A particle in a heptomino

A B ·
C D ·
E F G

A to G are unit squares. Bound the lowest eigenvalue λ of the continuum −∇² in the lettered region, with ψ = 0 on its walls. Which shared edges matter most to the lower bound?

Bounds are rounded outwards (lower ones down, upper ones up). Gaps, losses and percentages come from the printed bounds.

Enlarging the region lowers λ, so the enclosing 3×3 box gives λ ≥ π²(1/9 + 1/9) ≥ 2.193. Rounding it into a disc of the same area 7 also lowers it (Faber–Krahn), so λ ≥ 2.4048²π/7 ≥ 2.595. Along a wall-to-wall chord of length ℓ, the kinetic energy is at least π²/ℓ² per unit probability. Summed over the axis-parallel chords through a point, 1/ℓ² is 1/9 + 1/9 = 2/9 in E and F; 1/9 + 1/4 = 13/36 in A, B, C and D; 1/9 + 1 = 10/9 in G. So λ ≥ 2π²/9 ≥ 2.193.

The inscribed 2×3 rectangle ABCDEF gives λ ≤ 13π²/36 ≤ 3.565. A better trial state mixes the normalized ground states of two rectangles, each extended by zero: u₁ on ABCDEF (2×3, level 3.565) and u₂ on EFG (3×1, level 10.97). Where they overlap, (∫uᵢuⱼ, ∫∇uᵢ·∇uⱼ) is (0.290, 0.637) for u₁u₂. These are rounded to the safe side, and ψ = 50u₁ + 3u₂ has ∫ψ² ≥ 2596 and ∫|∇ψ|² ≤ 9202.33, so λ ≤ 3.545.

Hersch's method gives each shared edge its own number p, and adds p∫ψ² over that edge to the energy on one side and −p∫ψ² on the other, which changes nothing in total. Each square then separates into intervals with these Robin coefficients at their ends (∞ at walls), and λ is at least the lowest square's level. The table gives each interval's two coefficients and its ground state, with rounded constants and coordinates measured within the square, and adds up the exact levels, each rounded down.

square | x ends: ground state | y ends: ground state | level ≥
A | (∞, 0.02): sin(1.58x) | (−0.67, ∞): sin(0.963(1−y)) | 2.507 + 0.927 = 3.434
B | (−0.02, ∞): sin(1.56(1−x)) | (−0.64, ∞): sin(1.00(1−y)) | 2.427 + 1.005 = 3.432
C | (∞, −0.08): sin(1.52x) | (0.57, 0.67): cos(1.06y − 0.49) | 2.304 + 1.120 = 3.424
D | (0.08, ∞): sin(1.62(1−x)) | (0.25, 0.64): cos(0.894y − 0.27) | 2.624 + 0.799 = 3.423
E | (∞, −0.11): sin(1.50x) | (∞, −0.57): sin(1.09y) | 2.242 + 1.184 = 3.426
F | (0.11, 2.57): sin(1.22(1−x) + 0.44) | (∞, −0.25): sin(1.39y) | 1.484 + 1.941 = 3.425
G | (−2.57, ∞): sinh(2.54(1−x)) | (∞, ∞): sin(πy) | −6.442 + 9.869 = 3.427

Hence λ ≥ 3.423, set by D. Subdividing tightens this. Each row below uses the optimal p on its grid for the lower bound, and Rayleigh–Ritz with piecewise biquadratic functions for the upper one. Graded parts grow as 1:3:5:… from both ends.

parts per side | numbers p | functions | lower | upper | gap/upper | time
1 | 8 | 17 | 3.426 | 3.517 | 2.6% | 7 ms
2 equal | 44 | 89 | 3.449 | 3.490 | 1.2% | 10 ms
4 equal | 200 | 401 | 3.467 | 3.486 | 0.55% | 30 ms
8 equal | 848 | 1697 | 3.4758 | 3.4838 | 0.23% | 90 ms
8 graded | 848 | 1697 | 3.4793 | 3.4831 | 0.11% | 90 ms
16 graded | 3488 | 6977 | 3.4818 | 3.4830 | 0.034% | 0.4 s

The certificate's 3.423 closes 93% of the gap between Faber–Krahn's 2.595 and the upper bound 3.4830.

The undivided squares give 3.426 with optimal p. Here one edge at a time is held at p = 0, a plain Neumann cut, and the others are re-optimized.

edge | size of its best p | λ ≥ | loss
F–G | 2.57 | 3.169 | 0.257
A–C | 0.67 | 3.299 | 0.127
B–D | 0.65 | 3.308 | 0.118
C–E | 0.57 | 3.322 | 0.104
D–F | 0.25 | 3.392 | 0.034
C–D | 0.08 | 3.419 | 0.007
E–F | 0.11 | 3.423 | 0.003
A–B | 0.01 | 3.426 | <0.001